Confining the equilibrium size of ¹Σ⁺ in two electrons on charges 3/2, 3/4 and 1 (line)

Two electrons move in the continuum around fixed point charges: X(1), X(2) and X(3) lie on a line in that order, with spacing R. In atomic units Ĥ = h₁ + h₂ + 1/r₁₂ + C/R, with h = −∇²/2 − (3/2)/r_X(1) − (3/4)/r_X(2) − 1/r_X(3). Here C/R is the centres' exact repulsion, so C is (3/4)/1 + (9/8)/1 + (3/2)/2 = 2.625. The point group is C∞v, of whose rotations about the z axis only multiples of 45° are used to sort the states. E(R) is the lowest level in ¹Σ⁺ (totally symmetric). Where is its minimum, with the shape held fixed?

Bounds are rounded outwards (lower ones down, upper ones up), and each chord's constant term comes from its rounded slope. Gaps and the percentage come from the printed numbers, and the gaps are rounded up.

At each size, h is replaced by certified lower bounds on its levels, and 1/r₁₂ by the smaller (Q r₁₂ Q)⁻¹ on a set Q of orbital pairs. That is Bazley's lower bound on E, and it also gives a ρ below the next level. A normalized ψ of K correlated Gaussians gives the upper bound λ, with residual r = (Ĥ − λ)ψ. For a shift c that makes Ĥ + c positive, (Ĥ − E)(Ĥ − ρ)/(Ĥ + c) ≥ 0. This weighted form of Temple's inequality puts E within the gap μ(ρ + c)/(ρ − λ) of λ, for a certified μ ≥ ⟨r|(Ĥ + c)⁻¹|r⟩, rounded up far enough to cover the rounding of λ. An uncertified scan with a small basis locates the well and guides the choice of sizes. At R = 1.61, where ρ = −1.243 and c = 5.97:

K | λ | weighted gap
8 | −1.584 | 0.0485·4.727/0.341 ≤ 0.673
16 | −1.604 | 0.0118·4.727/0.361 ≤ 0.155
32 | −1.6086 | 0.00257·4.727/0.3656 ≤ 0.0333
64 | −1.60963 | 0.000297·4.727/0.36663 ≤ 0.00383
128 | −1.609739 | 2.64×10⁻⁵·4.727/0.366739 ≤ 0.000341
256 | −1.6097484 | 2.55×10⁻⁶·4.727/0.3667484 ≤ 0.0000329

The well's lowest upper bound is U = −1.6097484, at R = 1.61. Other sizes, each with its own c, can do with fewer Gaussians where they lie well above that:

R | Bazley | ρ | K | λ | weighted gap | best lower bound L | seconds
0.6 | −0.8937 | 0.447 | 8 | −0.827 | 0.0462·6.272/1.274 ≤ 0.228 | −0.8937 | 4.4
1.1 | −1.5736 | −0.868 | 64 | −1.54287 | 0.000256·4.946/0.67487 ≤ 0.00188 | −1.54475 | 6.7
1.38 | −1.6301 | −1.126 | 128 | −1.600904 | 2.49×10⁻⁵·4.772/0.474904 ≤ 0.000251 | −1.601155 | 11
1.51 | −1.6313 | −1.194 | 256 | −1.6082925 | 2.37×10⁻⁶·4.668/0.4142925 ≤ 0.0000268 | −1.6083193 | 31
1.565 | −1.6321 | −1.222 | 256 | −1.6094460 | 2.39×10⁻⁶·4.701/0.3874460 ≤ 0.0000290 | −1.6094750 | 36
1.59 | −1.6328 | −1.234 | 256 | −1.6096779 | 2.51×10⁻⁶·4.716/0.3756779 ≤ 0.0000316 | −1.6097095 | 30
1.61 | −1.6332 | −1.243 | 256 | −1.6097484 | 2.55×10⁻⁶·4.727/0.3667484 ≤ 0.0000329 | −1.6097813 | 29
1.64 | −1.6314 | −1.255 | 256 | −1.6096804 | 2.38×10⁻⁶·4.745/0.3546804 ≤ 0.0000319 | −1.6097123 | 30
1.665 | −1.6310 | −1.265 | 256 | −1.6094796 | 2.55×10⁻⁶·4.759/0.3444796 ≤ 0.0000353 | −1.6095149 | 32
1.72 | −1.6291 | −1.285 | 256 | −1.6086412 | 2.70×10⁻⁶·4.789/0.3236412 ≤ 0.0000400 | −1.6086812 | 31
1.85 | −1.6253 | −1.328 | 128 | −1.605025 | 2.74×10⁻⁵·4.654/0.277025 ≤ 0.000461 | −1.605486 | 14
2.12 | −1.6120 | −1.391 | 128 | −1.593834 | 2.62×10⁻⁵·4.771/0.202834 ≤ 0.000617 | −1.594451 | 11
2.7 | −1.5855 | −1.466 | 128 | −1.56927 | 2.63×10⁻⁵·4.962/0.10327 ≤ 0.00127 | −1.57054 | 9.4
3.7 | −1.5546 | −1.501 | 32 | −1.5491 | 0.00179·4.99/0.0481 ≤ 0.1857 | −1.5546 | 5.2
3.9 | −1.5604 | −1.506 | 256 | −1.549530 | 1.28×10⁻⁶·5.021/0.043530 ≤ 0.000148 | −1.549678 | 29
4.2 | −1.5533 | −1.504 | 16 | −1.5472 | 0.00489·5.071/0.0432 ≤ 0.5741 | −1.5533 | 4.7
5 | −1.5577 | −1.498 | 16 | −1.5543 | 0.00280·5.177/0.0563 ≤ 0.2575 | −1.5577 | 11

Scaling lengths by R turns R²Ĥ into a kinetic energy plus R times a fixed potential, so R²E is concave and lies above its chords. Between sizes a and b, R²(E − U) is therefore at least its own chord less |U|(R − a)(b − R). Give each size with L > U the reach w = R√((L − U)/|U|), rounded down. By Cauchy–Schwarz, E stays above U between two sizes whose reaches add up to more than the step between them:

R | L − U | w | w + next w, against the step
0.6 | 0.7160484 | 0.4 | 0.621 > 0.5
1.1 | 0.0649984 | 0.221 | 0.321 > 0.28
1.38 | 0.0085934 | 0.1 | 0.1449 > 0.13
1.51 | 0.0014291 | 0.0449 | 0.0652 > 0.055
1.565 | 0.0002734 | 0.0203 | 0.02811 > 0.025
1.59 | 0.0000389 | 0.00781 | —
1.61 | −0.0000329 | no reach | —
1.64 | 0.0000361 | 0.00776 | 0.02776 > 0.025
1.665 | 0.0002335 | 0.02 | 0.0642 > 0.055
1.72 | 0.0010672 | 0.0442 | 0.1393 > 0.13
1.85 | 0.0042624 | 0.0951 | 0.3011 > 0.27
2.12 | 0.0152974 | 0.206 | 0.627 > 0.58
2.7 | 0.0392084 | 0.421 | 1.105 > 1
3.7 | 0.0551484 | 0.684 | 1.437 > 0.2
3.9 | 0.0600704 | 0.753 | 1.539 > 0.3
4.2 | 0.0564484 | 0.786 | 1.685 > 0.8
5 | 0.0520484 | 0.899 | —

For small R, uniting the centres and dropping the electrons' repulsion (1s², charge 13/4) gives E ≥ −10.5625 + 2.625/R, which is at least 2.56 up to R = 0.2. Its reach there is 0.321, and 0.721 > 0.4 joins it to R = 0.6. Over R ≤ 5, then, E is lowest between R = 1.59 and 1.64 (±1.5%), which proves a local minimum. The chords there, rounded down to R²E ≥ 4.1354914 − 5.1603761R and 4.2405070 − 5.2256032R, keep E above −1.609814 and −1.609886, so that minimum is in [−1.609886, −1.6097484]. E is at least −1.549678 at R = 3.9 and down to −1.5543 or less at 5, so a barrier separates the well from the latter size. Scaling a trial function of kinetic energy T from its own size a gives E(R) ≤ T(a/R)² + (λ − T)(a/R). That is weakest between R = 2.7 and 3.7, where T = 1.4731 and 1.5346, and keeps E below −1.516 all the way. So the barrier is between 0.0600704 and 0.093886 high. The minimum is at least 0.015114 above separated centres with one 1s electron on a charge 3/2 and one 1s electron on a charge 1 (−9/8 − 1/2 = −1.625). Bazley's bounds alone first exceed U at R = 1.1 and 2.7, going outwards.